Do 6dσ and 6gδ cross in FeH²⁶⁺?

An electron in ℝ³ has H = −½Δ − 26/r_A − 1/r_B in atomic units, with A and B fixed R apart. In ξ = (r_A+r_B)/R and η = (r_B−r_A)/R, the level 6dσ has axial angular momentum m = 0, 3 nodes in ξ and 2 nodes in η, and 6gδ has m = 2, one node in ξ and 2 nodes in η (the names are those of the united atom). Are their energies E(R) ever equal?

Bounds are rounded outwards (lower ones down, upper ones up). The column "apart by at least" and the percentage come from the printed bounds.

6dσ starts from charge 27's 6d as −81/8 − (117/70)R². 4sσ, 5pσ and 6dσ never cross, so at large R they end at −169/8 (n = 4 on A), −338/25 (n = 5 on A) and −169/18 (n = 6 on A), 6dσ with parabolic numbers n₁ = 3, n₂ = 2. There it is about −169/18 − 1/R + 9/(26R²).
6gδ starts from charge 27's 6g as −81/8 − 0.1013R². 4dδ, 5fδ and 6gδ never cross, so at large R they end at −169/8 (n = 4 on A), −338/25 (n = 5 on A) and −169/18 (n = 6 on A), 6gδ with parabolic numbers n₁ = 1, n₂ = 2. There it is about −169/18 − 1/R − 9/(26R²).
These series put 6dσ lower at small R and 6gδ lower at large R.

With E = −2p²/R², 2r_Ar_B(H−E) is the sum of X = −∂(ξ²−1)∂ + m²/(ξ²−1) + p²(ξ²−1) − 27Rξ on ξ > 1 and Y = −∂(1−η²)∂ + m²/(1−η²) + p²(1−η²) − 25Rη on |η| < 1. 6dσ pairs X's fourth eigenvalue α with Y's third β, and 6gδ the second with the third. As α + β grows with p and vanishes at the level, a level is above a trial energy exactly when its α + β > 0 there. On Laguerre and Legendre series, X and Y are diagonal plus a sum of squares. Dropping the squares beyond a cut gives exact floors under α and β, and zeroing the coefficients beyond it gives ceilings.
At R = 0.4 and p = 0.902, 6dσ has α ≤ −8.41 and β ≤ 8.35, so α + β ≤ −0.06; 6gδ has α ≥ −20.63 and β ≥ 20.71, so α + β ≥ 0.08. So 6dσ < −2(0.902/0.4)² < 6gδ.
At R = 0.7 and p = 1.572, 6dσ has α ≥ −9.66 and β ≥ 9.73, so α + β ≥ 0.07; 6gδ has α ≤ −22.14 and β ≤ 22.02, so α + β ≤ −0.12. So 6gδ < −2(1.572/0.7)² < 6dσ.
Hence they cross between 0.4 and 0.7. At 0.7, cuts at N Laguerre and L Legendre terms give:
N | L | 6gδ | 6dσ | apart by at least | time
5 | 4 | [−11.7, −9.7] | [−13.4, −8.4] | overlap | 20 ms
6 | 6 | [−10.19, −10.12] | [−10.41, −9.99] | overlap | 20 ms
6 | 8 | [−10.1293, −10.1290] | [−10.0591, −10.0557] | 0.0699 | 20 ms
6 | 10 | [−10.1291, −10.1290] | [−10.0561, −10.0560] | 0.0729 | 20 ms

Bisecting [0.4, 0.7], with cuts that enclose each level to 1/30 of their difference before rounding:
R | 6dσ | 6gδ | lower | N, L (each the larger of the two levels')
0.5 | [−10.159, −10.158] | [−10.138, −10.137] | 6dσ | 8, 8
0.6 | [−10.104, −10.102] | [−10.137, −10.135] | 6gδ | 7, 8
0.55 | [−10.1297, −10.1296] | [−10.1371, −10.1370] | 6gδ | 7, 9
0.52 | [−10.1472, −10.1468] | [−10.1375, −10.1374] | 6dσ | 7, 8
0.54 | [−10.1354, −10.1352] | [−10.1372, −10.1371] | 6gδ | 7, 9
0.53 | [−10.1411, −10.1410] | [−10.1374, −10.1373] | 6dσ | 7, 9
0.535 | [−10.13817, −10.13815] | [−10.13727, −10.13725] | 6dσ | 7, 9
0.538 | [−10.13645, −10.13643] | [−10.13723, −10.13721] | 6gδ | 7, 9
0.536 | [−10.13760, −10.13758] | [−10.13725, −10.13724] | 6dσ | 7, 9
0.537 | [−10.13701, −10.13700] | [−10.13723, −10.13722] | 6gδ | 7, 10
A crossing lies in [0.536, 0.537], a range of 0.19%. The product RE falls as R grows, by the virial theorem, so the energy there is between 0.537×(−10.138)/0.536 ≥ −10.157 and 0.536×(−10.137)/0.537 ≤ −10.118, using long cuts for 6dσ's floor at 0.537 and its ceiling at 0.536.

There, uncertified, 6dσ has kinetic energy 9.83, ⟨ξ⟩ = 2.90 and ⟨η⟩ = −0.05 in its eigenfunctions of X and Y, and 6gδ has 10.13, 3.88 and −0.03, so the slopes differ by 0.30/0.536 ≈ 0.56.

Since RE falls, on a stretch [x, y] the difference 6dσ − 6gδ is at least (y × 6dσ's floor at y − x × 6gδ's ceiling at x)/y:
on [1.187, 1.2], (1.187×10.04 − 1.2×9.91)/1.2 ≥ 0.0212;
on [1.174, 1.187], (1.174×10.04 − 1.187×9.91)/1.187 ≥ 0.0200;
on [1.161, 1.174], (1.161×10.04 − 1.174×9.91)/1.174 ≥ 0.0188;
on [1.149, 1.161], (1.149×10.05 − 1.161×9.92)/1.161 ≥ 0.0261;
on [1.137, 1.149], (1.137×10.05 − 1.149×9.92)/1.149 ≥ 0.0250;
on [1.125, 1.137], (1.125×10.05 − 1.137×9.92)/1.137 ≥ 0.0239;
on [1.113, 1.125], (1.113×10.05 − 1.125×9.93)/1.125 ≥ 0.0128;
on [0.7, 0.7014], (0.7×10.129 − 0.7014×10.056)/0.7014 ≥ 0.0527.
With 53 more such stretches, not shown, that excludes a crossing from 0.7 to 1.2.